A donor in a parabolic dot

The confinement has ω_x = 0.5, ω_y = 0.5 and ω_z = 0.25. In effective atomic units and without spin, H = ½p² + 0.125x² + 0.125y² + 0.03125z² − 1/r. Enclose E, the lowest level with L_z = m = 2 and odd parity under z → −z, in the 3D continuum.

Bounds, including intermediate ones, are rounded outwards (lower ones down, upper ones up). Gaps and percentages come from the printed numbers.

Expanded, H = H₀ − 1/r with H₀ = ½p² + 0.125ρ² + 0.03125z², where ρ² = x² + y². Its transverse frequency is 0.5. Its spectrum in the sector starts at E₀ = 3·0.5 + 1.5·0.25 = 1.875.

Dropping the harmonic terms leaves the Coulomb level n = 4, so E ≥ −1/32. The tangent 0.125ρ² ≥ 0.9886 − 1.955/ρ² turns |m| = 2 into 0.3 and n into 2.3, so dropping the well in z, E ≥ 0.8940. Giving 0.085p² to the attraction puts its level n = 4 at −0.03125/0.17. Then H₀ − 0.085p² starts at 1.875·√0.83 ≥ 1.7082. Together, E ≥ 1.5243. From above, the trial function r³ e^(−λr) with nℓ = 4f has ⟨H⟩ = 0.5λ² − 0.25λ + (135/64)/λ², and λ = 1.5 gives E ≤ 1.6875.

To prove E ≥ ε, show that H − ε has no negative eigenvalue. For a share t of the kinetic energy, write H − ε = [t(p² + λ²)/2 − 1/r] + W. The bracket is diagonal in the Sturmians, which are Coulomb functions with the common exponent λ and ⟨1/r⟩ = 1. Its entries are tλn − 1, with n = radial nodes + ℓ + 1, so only the first few are negative. If W ≥ 0, then W ≥ WP(PWP)⁻¹PW for any projector P (Aronszajn), and with P on a few Sturmians that leaves a finite matrix. For one function φ, with w = ⟨s, Wφ⟩ on each Sturmian s, the determinant changes sign, so that one negative eigenvalue is lifted, if ⟨φ, Wφ⟩ + Σw²/(tλn − 1) < 0. Sturmians left out of a table have w = 0.

Take t = 0.1302, λ = 1.8 and ε = 1.5366. Then H₀ − 0.0651p² starts at 1.875·√0.8698 ≥ 1.7486. That is at least ε + tλ²/2 = 1.747524, so W ≥ 0. For the single Sturmian φ with nℓ = 4f,
  Wφ = [6.26256/r − 3.1566 + 0.125ρ² + 0.03125z²]φ.
The table has each operator's element between s and φ at λ = 1. By scaling, w is their sum with the weights −3.1566/1.8 ≈ −1.75367, 0.125/1.8³ ≈ 0.0214335 and 0.03125/1.8³ ≈ 0.00535837, plus 6.26256 for s = φ.
s (nℓ) | overlap | ρ² | z² | w | tλn − 1 | w²/(tλn − 1)
4f | 4 | 60 | 30 | 0.6946 | −0.06256 | −7.712
5f | −√2 | −45√2 | −45√2/2 | 0.9455 | 0.1718 | 5.204
6f | 0 | 30 | 15 | 0.7234 | 0.40616 | 1.288
6h | 0 | −12√5 | 12√5 | −0.4313 | 0.40616 | 0.4580
7f | 0 | −√30 | −√30/2 | −0.1321 | 0.64052 | 0.02724
7h | 0 | 2√15 | −2√15 | 0.1245 | 0.64052 | 0.02420
The last column and ⟨φ, Wφ⟩ = 0.6946 add up to −0.016 < 0. That lifts the bracket's only negative entry, so E ≥ 1.5366.

Now P takes all Sturmians with n ≤ N. The upper bound is Rayleigh–Ritz's in the same shells, with its own λ, and both are checked in interval arithmetic.
N | functions | λ | t | lower | upper | gap/binding | seconds, given λ
4 | 1 | 1.6 | 0.149 | 1.538 | 1.69 | 0.46 | 0.01
5 | 2 | 2.1 | 0.1052 | 1.5416 | 1.624 | 0.25 | 0.01
6 | 4 | 1.7 | 0.1369 | 1.5441 | 1.566 | 0.066 | 0.02
8 | 9 | 2 | 0.1113 | 1.54497 | 1.5484 | 0.010 | 0.02
10 | 16 | 2 | 0.1111 | 1.54535 | 1.54576 | 0.0012 | 0.02
13 | 30 | 3 | 0.06043 | 1.545476 | 1.5455018 | 7.8e-5 | 0.03
17 | 56 | 3 | 0.06043 | 1.54549547 | 1.545495892 | 1.3e-6 | 0.03
23 | 110 | 3 | 0.06 | 1.54549586857 | 1.54549586870 | 3.9e-10 | 0.03
The binding energy obeys 0.32950413130 ≤ E₀ − E ≤ 0.32950413143, and relative gaps use its lower end. The earlier lower bounds fall short of the best upper one by 479% (free atom), 198% (tangent), 6.4% (shared kinetic energy) and 2.7% (one-function projection).

Keeping only the lowest angular momenta, at N = 13 and the same λ, with t searched afresh:
max ℓ | its weight in ψ at N = 23 (uncertified) | lower | upper
3 | 0.9246 | 1.5393 | 1.601
5 | 0.0713 | 1.54531 | 1.5508
7 | 0.0039 | 1.545474 | 1.54588
9 | 1.8e-4 | 1.545475 | 1.545522

The best Ritz function's moments (uncertified), with the first trial's in brackets, are ⟨1/r⟩ ≈ 0.341 (0.375), ⟨ρ²⟩ ≈ 5.62 (6.67) and ⟨z²⟩ ≈ 4.96 (3.33).

Varying a factor on the confining frequencies:
factor | E₀ | binding at least | at most
0.3 | 0.5625 | 0.18572 | 0.18574
0.7 | 1.3125 | 0.27754 | 0.27755
1 | 1.875 | 0.32950 | 0.32951
1.4 | 2.625 | 0.38780 | 0.38782

The sector's lowest level of H + gρ² is concave in g, and its slope is the mean ⟨ρ²⟩. So the chords between lower bounds at ±g and E ≤ 1.54549586870 enclose that mean.
g | lower at g | lower at −g | mean ≥ | ≤
0.04 | 1.75571195686 | 1.30042010305 | 5.25 | 6.13
0.004 | 1.56782233788 | 1.52283134899 | 5.581 | 5.667
0.0004 | 1.54774347077 | 1.54324488686 | 5.6190 | 5.6275